Seven quantum particles joined as a network of 9 bonds: bounds from springs

Seven distinguishable particles of mass 1 move in the one-dimensional continuum at zero total momentum. They are bonded along 12, 13, 14, 16, 23, 24, 34, 56, 57, and H = Σpᵢ²/2mᵢ + Σ_bonds v(r), with ħ = 1. Bound the ground-state energy E for v = ln r and v = r.

Bounds are rounded outwards (lower ones down, upper ones up), and the constants in their formulas in the safe direction; error margins can move even an exact value by one in its last digit. Percentages come from the printed numbers.

If the kinetic energy is at least Σap², with each p conjugate to its bond, then E is at least the sum of the lowest levels e(a) of ap² + v. The naive split divides each particle's 1/2m equally among its bonds. Any springs kr²/2 on the bonds give a split that wastes nothing: if their ground state has ⟨r²⟩ = (1/2)D on a bond, then a = kD²/2 and p = Σₗ⟨rₗ·r⟩pₗ/⟨r²⟩ (optimized Hall–Post). In the tables D, a and e are rounded down in turn, and sums count each bond of a row. For k = 1 the normal modes' z = ω² solve (z − 4)²(z⁴ − 10z³ + 31z² − 32z + 7) = 0, and are 0.296, 1.49, 3.12, 4, 4, 5.10, so Σω = ΣD ≈ 9.79.
bonds | naive a | D | a
12, 13, 14 | 1/8 + 1/6 = 7/24 | 0.972553 | 0.472929
16 | 1/8 + 1/4 = 3/8 | 1.223775 | 0.748812
23, 24, 34 | 1/6 + 1/6 = 1/3 | 0.999999 | 0.499999
56 | 1/4 + 1/4 = 1/2 | 1.288719 | 0.830398
57 | 1/4 + 1/2 = 3/4 | 1.357586 | 0.921519

For v = ln r, scaling gives e(a) ≥ −0.529838 + (ln a)/2. The best springs obey k ∝ 1/D, solved by iteration (0.06 s) and rounded.
bond | naive e | e at k = 1 | tuned k | D | a | e
12 (×3) | −1.1460 | −0.9043 | 1 | 0.98327 | 0.48340 | −0.8933
16 | −1.0203 | −0.6745 | 0.66 | 1.48738 | 0.73005 | −0.6872
23 (×3) | −1.0792 | −0.8765 | 0.97 | 1.01144 | 0.49616 | −0.8803
56 | −0.8765 | −0.6228 | 0.58 | 1.68660 | 0.82493 | −0.6261
57 | −0.6737 | −0.5708 | 0.53 | 1.85980 | 0.91659 | −0.5734
Summing over bonds gives E ≥ −9.2461 (naive), −7.2105 (k = 1) and −7.2075 (tuned k). Parabolas α + 4.15 kr²/2 that touch v lie above it, so envelope theory gives Σα + (1/2)Σω ≤ −10.0607 + 4.4194 × √4.15, and E ≤ −1.0576. A Gaussian with variances sD has ⟨H⟩ ≤ 1.1049/s + 4.5 ln s − 4.9547, so E ≤ −6.7741 at s = 0.246. Write it as exp(−ρ²/4s). Any function of this hyperradius ρ sees at most −0.73660∇² + 9 ln ρ − 12.226 in 6 dimensions, the operator that reproduces those terms, so E ≤ −6.8898.
Thus −7.2075 ≤ E ≤ −6.8898. Relative to ⟨T⟩ = 4.5, the three splits fall short by 52%, 7.1% and 7.1%, and the envelope misses by 130%. Tuning the springs closes under 1% of the gap left at k = 1.

For v = r, scaling gives e(a) ≥ 1.01879 a^(1/3). The best springs obey k ∝ 1/√D, solved by iteration (0.06 s) and rounded.
bond | naive e | e at k = 1 | tuned k | D | a | e
12 (×3) | 0.6756 | 0.79374 | 1 | 0.976493 | 0.476769 | 0.79589
16 | 0.7346 | 0.92514 | 0.86 | 1.313080 | 0.741397 | 0.92207
23 (×3) | 0.7063 | 0.80861 | 0.99 | 1.003771 | 0.498740 | 0.80793
56 | 0.8086 | 0.95759 | 0.83 | 1.413545 | 0.829215 | 0.95713
57 | 0.9256 | 0.99140 | 0.8 | 1.516266 | 0.919625 | 0.99072
Summing over bonds gives E ≥ 6.6145 (naive), 7.68118 (k = 1) and 7.68138 (tuned k). Parabolas α + 1.61 kr²/2 that touch v lie above it, so envelope theory gives Σα + (1/2)Σω ≤ 2.9963 + 4.7131 × √1.61, and E ≤ 8.9766. A Gaussian with variances sD has ⟨H⟩ ≤ 1.1783/s + 7.6090 √s, so E ≤ 7.7222 at s = 0.458. Functions of its hyperradius see at most −0.78554∇² + 3.2380 ρ in 6 dimensions, so E ≤ 7.7095.
Thus 7.68138 ≤ E ≤ 7.7095. Relative to the best upper bound, the three splits fall short by 14%, 0.37% and 0.36%, and the envelope misses by 16%. Tuning the springs closes under 1% of the gap left at k = 1.